The best order of 5 unequal ions in a linear harmonic trap

5 classical particles move on the x axis: 2 of kind A (charge q = 3, trap energy 1.5x²), 1 of kind B (charge q = 4, trap energy 2x²), 1 of kind C (charge q = 6, trap energy 3x²) and 1 of kind D (charge q = 9, trap energy 4.5x²). A pair at distance r adds qq′/r. Find the order in the ground state, and enclose its energy E₀.

Bounds, including the cost of other orders, are rounded outwards (lower ones down, upper ones up), and the closest rival's energy down and its slack up. Percentages come from the printed bounds.

Clusters first. Write each trap energy as kx²/2. The k total 25, so Lagrange's identity bounds the trap energy below by Σ_pairs kk′r²/50, and each pair can be minimized alone.
pair | number | energy | best r | minimum
AA | 1 | (9/50)r² + 9/r | 2.924 | 4.6169
AB | 2 | (6/25)r² + 12/r | 2.924 | 6.1559
AC | 2 | (9/25)r² + 18/r | 2.924 | 9.2339
AD | 2 | (27/50)r² + 27/r | 2.924 | 13.8508
BC | 1 | (12/25)r² + 24/r | 2.924 | 12.3118
BD | 1 | (18/25)r² + 36/r | 2.924 | 18.4677
CD | 1 | (27/25)r² + 54/r | 2.924 | 27.7016
So E₀ ≥ 121.57. The sum of a triple's three such pair energies has the minimum (certified as below) ABA 18.738 (×1), ACA 25.169 (×1), ADA 34.644 (×1), ACB 30.348 (×2), ADB 41.461 (×2), ADC 54.973 (×2), BDC 63.865 (×1). Each pair lies in 3 triples, and dividing the total by 3 gives E₀ ≥ 131.99. The 5 clusters of 4, divided by 3, give 141.18.

In a fixed order each pair energy is convex in x′ − x, so it lies above its tangent at trial positions, a constant force qq′/r². The particles then decouple. With G the net force on one from the others, minimizing kx²/2 − Gx gives E ≥ E_trial − Σ (kx − G)²/(2k) for that whole order. Take ABDCA at −3.34, −1.97, −0.23, 1.69, 3.29. For each later particle, a row gives the distance, the pair energy and the force on that particle.
A₁ | 1.37, 8.75912, 6.394 | 3.11, 8.68167, 2.792 | 5.03, 3.57853, 0.711 | 6.63, 1.35747, 0.205
B₂ | 1.74, 20.68966, 11.891 | 3.66, 6.55738, 1.792 | 5.26, 2.28137, 0.434
D₃ | 1.92, 28.125, 14.648 | 3.52, 7.67045, 2.179
C₄ | 1.6, 11.25, 7.031
particle | G | kx | slack
A₁ | −10.102 | −10.02 | 0.0011
B₂ | −7.723 | −7.88 | 0.0031
D₃ | −2.144 | −2.07 | 0.00030
C₄ | 10.12 | 10.14 | 3.3×10⁻⁵
A₅ | 9.849 | 9.87 | 7.4×10⁻⁵
The rows' pair energies sum to 22.37679 + 29.52841 + 35.79545 + 11.25, and the trap adds 49.53770. The minimum for ABDCA is therefore in [148.4837, 148.4884].

trial for ABDCA | lower | upper | gap/E₀
equal spacing 1.7 from −3.5, matched to the equilibrium | 142.0 | 149.7 | 5.2%
equilibrium rounded to 0.1 | 147.88 | 148.57 | 0.46%
equilibrium rounded to 0.01 | 148.4837 | 148.4884 | 0.0032%
equilibrium rounded to 0.001 | 148.487784 | 148.487804 | 1.3×10⁻⁵%
Measured from the final upper bound, the cluster bounds leave 18%, 11% and 4.9%.

The closest rival, AADCB, taken at −3.36, −2.11, −0.48, 1.41, 3.07, has the unbalanced forces −0.017, 0.028, −0.236, 0.191, 0.024, so it can't go below its energy less its slack, 148.843 − 0.007 = 148.836. Certifying all 30 orders (up to reflection) at their equilibria, in interval arithmetic, took 0.04 s. The table has the lowest 14 and the highest two.
rank | order | spacings | E, at least
1 | ABDCA | 1.38, 1.73, 1.92, 1.60 | 148.487799
2 | AADCB | 1.25, 1.63, 1.90, 1.66 | 148.842
3 | ACDAB | 1.60, 1.92, 1.60, 1.31 | 148.942
4 | ABCDA | 1.36, 1.48, 1.88, 1.87 | 149.141
5 | AACDB | 1.23, 1.38, 1.88, 1.93 | 149.267
6 | ACBDA | 1.58, 1.45, 1.66, 1.87 | 149.50
7 | ADCAB | 1.87, 1.88, 1.35, 1.29 | 149.64
8 | ACADB | 1.57, 1.33, 1.53, 1.92 | 149.75
9 | AADBC | 1.25, 1.62, 1.67, 1.56 | 149.88
10 | ABDAC | 1.37, 1.73, 1.56, 1.43 | 149.90
11 | ADACB | 1.86, 1.53, 1.31, 1.63 | 149.99
12 | AABDC | 1.21, 1.18, 1.65, 2.05 | 150.24
13 | BADAC | 1.31, 1.59, 1.55, 1.43 | 150.36
14 | ABADC | 1.34, 1.16, 1.52, 2.04 | 150.38
29 | CAABD | 1.37, 0.99, 1.08, 1.67 | 154.59
30 | CBAAD | 1.50, 1.08, 0.98, 1.54 | 154.62
The first equilibrium's energy is at most 148.487800. So 148.487799 ≤ E₀ ≤ 148.487800, and the ground state is ABDCA. Any inequivalent order costs at least 0.35 more, about 0.24% of E₀.